Particular solutions in a notched heptagon

The vertices are A(2, 0), B(7, 3), C(6, 4), D(5, 6), E(3, 7), F(1, 5) and G(0, 1), anticlockwise. Enclose the lowest eigenvalues of the continuum −∇² with hard walls.

Bounds are rounded outwards (lower ones down, upper ones up), and the relative error ε is rounded up.

In polar coordinates about a corner, with θ = 0 on the next side and continuous across the polygon, write [ν] = J_ν(0.849r) sin νθ. If ν is a multiple of 180°/angle, this vanishes on both adjacent sides. The sum u of the terms below solves −∇²u = 0.849²u exactly, and is fitted to be small on the walls. Every fit starts from an accurate finite-element estimate of the level.

corner | angle | terms | r, θ at (3, 3.5) | value there
A | 122.47° | 1.64[1.470] − 0.88[2.939] | 3.640, 43.1° | 0.4291
B | 75.96° | −4.06[2.370] | 4.031, 37.9° | −1.8832
C | 198.43° | 0.22[0.907] + 1.9[1.814] + 2.22[2.721] + 2.92[3.628] | 3.041, 72.9° | 0.2120
D | 143.13° | 0.57[1.258] − 0.35[2.515] − 6.17[3.773] | 3.202, 77.9° | 1.0155
E | 108.43° | 1.47[1.660] − 4.04[3.320] | 3.500, 45.0° | 0.2115
F | 149.04° | 2.18[1.208] − 1.26[2.416] + 3.06[3.623] | 2.500, 67.2° | 0.9010
G | 102.53° | 2.77[1.756] + 4.91[3.511] | 3.905, 66.4° | 0.1117

side | u at its midpoint, corner by corner | proved bound on its size along the side
AB | −0.464 − 1.313 + 0.502 − 1.016 + 2.311 = 0.020 | 0.031
BC | −0.155 + 0.114 + 1.587 − 1.093 − 0.477 = −0.024 | 0.026
CD | −0.4808 + 0.3772 + 0.7653 + 1.0280 − 1.6906 = −0.0009 | 0.013
DE | −0.5831 + 0.3238 + 1.0466 + 1.2007 − 1.9798 = 0.0082 | 0.015
EF | −0.3729 − 0.4691 + 2.2766 − 0.5641 − 0.8662 = 0.0043 | 0.012
FG | 0.9086 − 0.1040 − 1.4653 + 1.6174 − 0.9509 = 0.0058 | 0.0070
GA | −0.0367 − 0.7147 + 1.6549 − 1.4151 + 0.5162 = 0.0046 | 0.012

On the disc of radius 2.3 about (3, 3.5), the angular mean of u is 0.998 J₀(0.849r), whose square integrates to 0.998²π×2.3²(J₀² + J₁²), with J₀ = 0.251 and J₁ = 0.579 at the rim. So ‖u‖ ≥ 2.56. Then ε = (wall maximum)√area/‖u‖ ≤ 0.031√28/2.56 ≤ 0.065, and Moler–Payne puts a level between 0.849²/(1 ± ε), in [0.676, 0.771]. It is λ₁, since finite elements prove λ₂ ≥ 1.54. Longer sums, with the wavenumber refitted, give:

terms | relative error ε | lower | upper | time
24 | 0.025 | 0.703 | 0.740 | 0.4 s
32 | 0.00050 | 0.72109 | 0.72182 | 0.4 s
40 | 9.5×10⁻⁵ | 0.72139 | 0.72153 | 0.5 s
48 | 2.0×10⁻⁵ | 0.721444 | 0.721474 | 0.7 s

With one corner left out and all 40 terms placed at the others, ε is 0.025 without F (ν = 1.208), 0.023 without C (ν = 0.907), 0.015 without D (ν = 1.258), 0.0079 without A (ν = 1.470), 0.0040 without E (ν = 1.660), 0.0018 without G (ν = 1.756) and 0.00036 without B (ν = 2.370).

Higher levels are enclosed in the same way, and numbered by finite-element bounds on their neighbours.

level | the one before ≤ | the next ≥ | ε, 48 terms | enclosure
2 | 0.722 | 1.97 | 2.7×10⁻⁵ | 1.560429 to 1.560514
3 | 1.57 | 2.69 | 8.1×10⁻⁵ | 1.98982 to 1.99016
4 | 1.99 | 3.23 | 4.8×10⁻⁵ | 2.73070 to 2.73097